A one-dimensional complex ABC with contact forces

The real line holds one particle A of mass 9 and charge −1, one particle B of mass 1 and charge 1 and one particle C of mass 9 and charge 2. H = Σpᵢ²/2mᵢ + Σgᵢⱼδ(xᵢ − xⱼ) over three pairs (ħ = 1), with the charges' products g(AB) = −1, g(AC) = −2 and g(BC) = 2. Is ABC stable, and where is the bottom E of its spectrum?

Decimal bounds are rounded outwards (lower ones down, upper ones up). Percentages come from the printed bounds.

A pair of reduced mass μ has the cusp exp(−κ|x|), with κ = −μg: κ(AB) = 1 × 9/10 = 9/10, κ(AC) = 2 × 9/2 = 9 and κ(BC) = −2 × 9/10 = −9/5. So AB is bound at −½ × 9/10 × 1 = −9/20 and AC is bound at −½ × 9 × 2 = −9.

Hall–Post: the internal kinetic energy is the sum of the pairs' relative ones with weights (mᵢ + mⱼ)/19, and each weight divides that pair's energy. Dropping the BC repulsion leaves E ≥ −(9/20)/(10/19) − 9/(18/19) = −2071/200 = −10.355000.

Barta: E is at least the least Hψ/ψ of any positive ψ. The product ψ of the three cusps cancels every δ, and decays in each gap at the rate a = Σκ of the pairs spanning it. With vᵢ = −∂ᵢ ln ψ/mᵢ, the three orderings up to reflection have
ordering | a | v | Hψ/ψ = −Σ½mv²
ABC | 99/10, 36/5 | −11/10, 27/10, 4/5 | −1089/200 − 729/200 − 72/25 = −1197/100
ACB | 99/10, −9/10 | −11/10, 6/5, −9/10 | −1089/200 − 162/25 − 81/200 = −1233/100
BAC | −9/10, 36/5 | 9/10, −9/10, 4/5 | −81/200 − 729/200 − 72/25 = −693/100
The least value, in ACB, proves E ≥ −1233/100 = −12.330000. The rate between B and AC is −9/10, so ψ is not normalizable and is no trial state.

The v need not be a gradient. Squaring ∂ᵢ + mᵢvᵢ proves E ≥ −max Σ½mv² whenever the separation speeds of two neighbours, before and after their exchange, add up to at least −2g: 2 for AB, 4 for AC and −4 for BC. The optimum rounds to this, with v reversed and negated in mirror images.
ordering | v | Σ½mv²
ABC | −0.66, 2.65, 0.36 | 6.05465
ACB | −1, 1, 0 | 9
BAC | 0, −1, 1 | 9
In ACB, for instance, AC has 2 + 2 = 4 with CAB and CB has −1 − 2.29 = −3.29 with ABC. Hence E ≥ −9.

For an upper bound, let the rate in a gap depend freely on the two groups that it separates: a = 9 for A–BC, 0.01 for B–AC and 9 for C–AB.
ordering | probability | v | Σ½mv² | contacts Σga
ABC | 0.0006 | −1, 0, 1 | 9.000 | −9 + 18 = 9
ACB | 0.4997 | −1, 899/900, 0.01 | 8.990 | −18 + 0.02 = −17.98
BAC | 0.4997 | −0.01, −899/900, 1 | 8.990 | −0.01 − 18 = −18.01
The unrounded entries give E ≤ −8.989950, and sums of 3, 8 and 24 such functions give −8.999658, −8.999804 and −8.999911 (0.54 s).

Against E ≤ −9, the energy of separated fragments, relative gaps are 15% for Hall–Post, 37% for Barta and 0% for the unrounded v, whose bound is −9 (9 ms). Dropping the BC repulsion lowers that to −9.473.

Thresholds are −9 for B + AC, −9/20 for C + AB and 0 for A + BC. The lower bound equals a threshold, so E = −9 exactly and nothing is bound below it.